A stack of five layers of electrons and holes

Fermions with the Coulomb interaction fill parallel planes, each with density 1/(πr_s²) and a neutralizing background in that plane, with no tunnelling. In Hartree units, we bound the ground-state energy per particle, ε, for d = 0.3, 0.8 and 2.

Layer | Height z | Charge | r_s | Flavours | Principal masses
1 | 0 | −1 | 1 | 2 | 2, 4
2 | d | 1 | 0.6 | 1 | 5
3 | 3d | 1 | 0.8 | 4 | 1, 2
4 | 4d | 1 | 1 | 2 | 1, 5
5 | 5d | −1 | 1.5 | 6 | 2, 8

Bounds on ε are rounded outwards (lower ones down, upper ones up). Gaps and the trial's gain come from the printed numbers.

A layer with ν flavours has kinetic energy at least t = 1/(ν m r_s²), and its Fermi sea has the exchange energy −8/(3π√ν r_s), with m the masses' geometric mean and exchange reduced by the ellipse. From above, each layer is independently a sea, a polarized sea or a crystal (a polarized determinant of Gaussians on a triangular lattice). Let x be its share of the particles.

Layer | Share x | t | Exchange | Best state | Kinetic | Potential
1 | 144/977 | 0.1768 | −0.596 | polarized | 0.3536 | −0.8425
2 | 400/977 | 0.5556 | −1.41 | sea | 0.5556 | −1.4147
3 | 225/977 | 0.2762 | −0.527 | sea | 0.2762 | −0.5266
4 | 144/977 | 0.2236 | −0.577 | polarized | 0.4472 | −0.8157
5 | 64/977 | 0.0185 | −0.224 | polarized | 0.1111 | −0.5493
So Σxt = 0.3513 and ε ≤ −0.564.

From below (Onsager, Lieb–Narnhofer), smear each charge of layer i, and its background, over a ball of radius Rᵢ, and let zᵢⱼ be the layers' distances. By Newton's theorem that can only lower repulsion, and leaves attraction alone if Rᵢ + Rⱼ ≤ zᵢⱼ. The smeared energy is positive, once the self-energies 3x/(5R) are added. A sheet's potential is −2πn|z|, so unsmearing the backgrounds costs xᵢ⟨|zᵢⱼ + h − h′| − zᵢⱼ⟩/r_s,j² for each ordered pair of layers, h and h′ being heights in their balls. Within a layer that's 18xR/(35r_s²). For hollow shells 3/5 and 18/35 become 1/2 and 2/3.

d = 0.3 | 1 | 2 | 3 | 4 | 5
R | 0.115 | 0.185 | 0.483 | 0.183 | 0.117
R/r_s | 0.12 | 0.31 | 0.60 | 0.18 | 0.078
self-energy | 0.7690 | 1.3278 | 0.2861 | 0.4832 | 0.3359
own background | 0.0087 | 0.1082 | 0.0894 | 0.0139 | 0.0018
Opposite charges about touch for 1–2 (0.115 + 0.185 ≤ 0.3), 3–5 (0.483 + 0.117 ≤ 0.6) and 4–5 (0.183 + 0.117 ≤ 0.3). The overlap 3–4 (0.483 + 0.183 > 0.3) costs 0.0084. The remaining overlap 2–3 costs less than 0.0001. So ε ≥ 0.3513 − 3.2020 − 0.2220 − 0.0085, which certifies −3.082.

d = 0.8 | 1 | 2 | 3 | 4 | 5
R | 0.35 | 0.45 | 0.83 | 0.46 | 0.34
R/r_s | 0.35 | 0.75 | 1.0 | 0.46 | 0.23
self-energy | 0.2527 | 0.5459 | 0.1665 | 0.1922 | 0.1156
own background | 0.0265 | 0.2632 | 0.1536 | 0.0349 | 0.0051
Opposite charges about touch for 1–2 (0.35 + 0.45 ≤ 0.8) and 4–5 (0.46 + 0.34 ≤ 0.8). The overlap 3–4 (0.83 + 0.46 > 0.8) costs 0.0025. So ε ≥ 0.3513 − 1.2729 − 0.4833 − 0.0025, which certifies −1.408.

d = 2 | 1 | 2 | 3 | 4 | 5
R | 1.08 | 0.65 | 0.86 | 0.96 | 1.04
R/r_s | 1.1 | 1.1 | 1.1 | 0.96 | 0.69
self-energy | 0.0819 | 0.3779 | 0.1607 | 0.0921 | 0.0378
own background | 0.0819 | 0.3802 | 0.1592 | 0.0728 | 0.0156
Opposite charges about touch for 4–5 (0.96 + 1.04 ≤ 2). No two layers' balls overlap. So ε ≥ 0.3513 − 0.7504 − 0.7097, which certifies −1.109.

ε ≥ | d = 0.3 | d = 0.8 | d = 2
equal shells | −3.165 (R = 0.15) | −1.385 (R = 0.4) | −1.207 (R = 0.64)
unequal shells | −2.626 | −1.331 | −1.161
unequal balls | −3.082 | −1.408 | −1.109
best gap/0.915, the trial's gain over Σxt | 225% | 84% | 60%